Ground-state bootstrap of a Kerr oscillator with one-photon driving

A bosonic mode a has, with no cut-off on the number of quanta,
  H = 0.25a†³a³ − 0.5a†²a² + 2a†a − 3(a† + a) − 0.25(a†³a + a†a³).
Bound its lowest eigenvalue E₀ on both sides.

Bounds, including derived ones, are rounded outwards (lower ones down, upper ones up). Widths and growth factors come from the printed numbers.

Means are taken in a ground state, averaged over complex conjugation, so they are real. The equation of motion is
  [a, H] = 0.75a†²a³ − 0.75a†²a − a†a² − 0.25a³ + 2a − 3
For y(m, n) = ⟨a†ᵐaⁿ⟩, stationarity is the recursion
  0.75(m − n) y(m + 2, n + 2) − 0.25(m − 3n) y(m + 2, n) + 0.25(m − n)(3m + 3n − 7) y(m + 1, n + 1) − 0.25(3m − n) y(m, n + 2) + 0.75n(n − 1) y(m + 1, n − 1) + 0.25(m − n)(m² + mn + n² − 5m − 5n + 12) y(m, n) − 0.75m(m − 1) y(m − 1, n + 1) + 3n y(m, n − 1) − 3m y(m − 1, n) + 0.25n(n − 2)(n − 1) y(m, n − 2) − 0.25m(m − 2)(m − 1) y(m − 2, n) = 0
Some of its first cases, as ⟨[O, H]⟩ = 0, are
  O = a: 0.75⟨a†²a³⟩ − 0.25⟨a³⟩ − 1.75⟨a†a²⟩ + 2⟨a⟩ − 3 = 0
  O = a²: 1.5⟨a†²a⁴⟩ − 0.5⟨a⁴⟩ − 0.5⟨a†a³⟩ − 1.5⟨a†²a²⟩ + 3⟨a²⟩ − 1.5⟨a†a⟩ − 6⟨a⟩ = 0
  O = a†a²: 0.75⟨a†³a⁴⟩ + 0.25⟨a†a⁴⟩ − 0.75⟨a†²a³⟩ − 0.5⟨a†a²⟩ + 3⟨a²⟩ − 6⟨a†a⟩ = 0
  O = a³: 2.25⟨a†²a⁵⟩ − 0.75⟨a⁵⟩ + 1.5⟨a†a⁴⟩ − 2.25⟨a†²a³⟩ + 4.5⟨a³⟩ − 4.5⟨a†a²⟩ − 9⟨a²⟩ − 1.5⟨a⟩ = 0
No operator lowers the ground energy, so ⟨O†[H, O]⟩ ≥ 0:
  O = a: −0.75⟨a†³a³⟩ + ⟨a†a³⟩ + ⟨a†²a²⟩ − 2⟨a†a⟩ + 3⟨a⟩ ≥ 0
  O = a†: 0.75⟨a†³a³⟩ − ⟨a†a³⟩ + 1.25⟨a†²a²⟩ − 1.5⟨a²⟩ − 3⟨a⟩ + 2 ≥ 0
  O = a†a: ⟨a†a³⟩ + 3⟨a⟩ ≥ 0
  O = a²: −1.5⟨a†⁴a⁴⟩ + 2⟨a†²a⁴⟩ + 0.5⟨a†³a³⟩ + 1.5⟨a†a³⟩ − 3⟨a†²a²⟩ + 6⟨a†a²⟩ ≥ 0
  O = a†²: 1.5⟨a†⁴a⁴⟩ − 2⟨a†²a⁴⟩ + 11.5⟨a†³a³⟩ − 11.5⟨a†a³⟩ + 18⟨a†²a²⟩ − 6⟨a†a²⟩ − 12⟨a²⟩ + 9⟨a†a⟩ − 12⟨a⟩ + 6 ≥ 0

For a short certificate, H equals −7.32 + v†Gv, where the positive pivots of G's Gaussian elimination show that it is a sum of squares:
  v = (a†a², a², a†a, a, a†, 1), G = [0.25, 0.3615, −0.3615, −1.138, 0.09965, 0.6879; 0.3615, 0.6195, −0.34965, −1.647, 0, 0.446; −0.3615, −0.34965, 0.9065, 1.7796, −0.459, −2.341; −1.138, −1.647, 1.7796, 5.4735, −0.54565, −3.887; 0.09965, 0, −0.459, −0.54565, 0.302, 1.346; 0.6879, 0.446, −2.341, −3.887, 1.346, 7.018], pivots ≈ 0.25, 0.097, 0.074, 0.042, 7.0×10⁻⁴, 0.011
So E₀ ≥ −7.32.

By themselves, squares O†O with O above degree 3 add nothing, since their leading terms can't cancel. They count in the rows that impose both ⟨O†O⟩ ≥ 0 and ⟨O†[H, O]⟩ ≥ 0. The table has the least and greatest ⟨H⟩ that the constraints allow, for all O up to a degree, from exactly checked semidefinite duals. The width between them is relative to 0.465, the best upper bound's gain over the best coherent state, whose energy is about −6.841.

constraints | free moments | lower | upper | width | seconds
squares only | 15 | −7.3057020 | none | — | 0.02
both, degree 3 | 17 | −7.3057019 | −7.30487 | 0.0018 | 0.06
both, degree 4 | 22 | −7.305698847 | −7.3056932 | 1.2×10⁻⁵ | 0.08
both, degree 5 | 27 | −7.305698759 | −7.305698758 | 2.2×10⁻⁹ | 0.2

A trial state with 70 oscillator states gives E₀ ≤ −7.305698758. With constraints left out at degree 4, each bound's distance from the opposite end of the best interval, [−7.305698759, −7.305698758], grows by the factor in brackets:

restriction | lower | upper
O above degree 3 only annihilates | −7.3057017 (×33) | −7.30535 (×63)
O above degree 3 has at most one creation operator | −7.3057016 (×32) | −7.30544 (×47)
⟨O†[H, O]⟩ ≥ 0 only to degree 3, stationarity kept | −7.30569932 (×6.3) | −7.30557 (×23)
⟨O†O⟩ only to degree 3 | −7.3057011 (×26) | −7.305635 (×11)

With ⟨H⟩ at most the trial state's energy, the constraints bound other means, beside uncertified values.

mean of | certified at degree 4 | an optimum with squares only
a†a | [3.09684, 3.09685] | 3.10
a†²a² | [8.23592, 8.23594] | 8.24
a† + a | [3.46882, 3.46883] | 3.47
a†² + a² | [5.44972, 5.44973] | 5.45

The best coherent state, rounded to a = 1.6, gives E₀ ≤ −6.839. The ratio ⟨a†²a²⟩/⟨a†a⟩² is in [0.8587, 0.8588], so the number distribution is narrower than Poisson's. The variance of a + a† is in [0.6106, 0.6108], below the vacuum's 1.